The best order of 5 unequal screened charges in a linear harmonic trap

5 classical particles move on the x axis: 2 of kind A (charge q = 1, trap energy 0.5x²), 1 of kind B (charge q = 1, trap energy 0.5x² − 0.1x), 1 of kind C (charge q = 1, trap energy 0.5x² − 0.5x) and 1 of kind D (charge q = 4, trap energy 2x² − 0.4x). A pair at distance r adds qq′ exp(−r)/r. Find the order in the ground state, and enclose its energy E₀.

Bounds, including the cost of other orders, are rounded outwards (lower ones down, upper ones up), and the closest rival's energy down and its slack up. Percentages come from the printed bounds.

In a fixed order each pair energy is convex in x′ − x, so it lies above its tangent at trial positions, a constant force qq′ e⁻ʳ(1 + r)/r². The particles then decouple. With G the net force on one from the others and the linear term, minimizing kx²/2 − Gx, where k = q, gives E ≥ E_trial − Σ (kx − G)²/(2k) for that whole order. Take AADBC at −1.79, −1, 0.12, 1.24, 2.08. For each later particle, a row gives the distance, the pair energy and the force on that particle.
A₁ | 0.79, 0.5745, 1.302 | 1.91, 0.3101, 0.472 | 3.03, 0.0159, 0.021 | 3.87, 0.0054, 0.007
A₂ | 1.12, 1.1653, 2.206 | 2.24, 0.0475, 0.069 | 3.08, 0.0149, 0.02
D₃ | 1.12, 1.1653, 2.206 | 1.96, 0.2875, 0.434
B₄ | 0.84, 0.5139, 1.126
particle | G | kx | slack
A₁ | −1.802 | −1.79 | 7.2×10⁻⁵
A₂ | −0.993 | −1 | 2.5×10⁻⁵
D₃ | 0.438 | 0.48 | 0.00022
B₄ | 1.27 | 1.24 | 0.00045
C₅ | 2.087 | 2.08 | 2.5×10⁻⁵
The rows' pair energies sum to 0.9059 + 1.2277 + 1.4528 + 0.5139, and the trap adds 3.8509. The minimum for AADBC is therefore in [7.9504, 7.9513].

trial for AADBC | lower | upper | gap/E₀
equal spacing 1 from −1.9, matched to the equilibrium | 5.8 | 8.2 | 30%
equilibrium rounded to 0.1 | 7.865 | 7.962 | 1.2%
equilibrium rounded to 0.01 | 7.95042 | 7.95122 | 0.010%
equilibrium rounded to 0.001 | 7.9510899 | 7.9510993 | 0.00012%

The closest rival, ABDAC, taken at −1.8, −1, 0.1, 1.2, 2.1, has the unbalanced forces 0.027, −0.04, 0.075, 0.253, −0.215, so it can't go below its energy less its slack, 8.181 − 0.057 = 8.124. Certifying all 60 orders at their equilibria, in interval arithmetic, took 0.09 s. The table has the lowest 14 and the highest two.
rank | order | spacings | E, at least
1 | AADBC | 0.79, 1.12, 1.13, 0.84 | 7.9510975
2 | ABDAC | 0.80, 1.11, 1.11, 0.84 | 8.174
3 | AABDC | 0.76, 0.68, 1.05, 1.34 | 8.203
4 | BADAC | 0.78, 1.11, 1.11, 0.84 | 8.252
5 | ABADC | 0.77, 0.67, 1.05, 1.34 | 8.270
6 | AADCB | 0.79, 1.12, 1.14, 0.76 | 8.270
7 | ADABC | 1.28, 1.04, 0.69, 0.81 | 8.317
8 | BAADC | 0.75, 0.67, 1.05, 1.34 | 8.346
9 | ADBAC | 1.28, 1.04, 0.67, 0.81 | 8.385
10 | ABDCA | 0.80, 1.11, 1.13, 0.75 | 8.571
11 | BDAAC | 1.25, 1.03, 0.68, 0.81 | 8.615
12 | ADACB | 1.28, 1.05, 0.70, 0.74 | 8.626
13 | BADCA | 0.78, 1.11, 1.13, 0.75 | 8.650
14 | ADBCA | 1.28, 1.05, 0.69, 0.72 | 8.768
59 | CABAD | 0.69, 0.63, 0.61, 1.01 | 10.60
60 | CBAAD | 0.69, 0.62, 0.61, 1.01 | 10.67
The first equilibrium's energy is at most 7.9510976. So 7.9510975 ≤ E₀ ≤ 7.9510976, and the ground state is AADBC. Any other order costs at least 0.22 more, about 2.8% of E₀.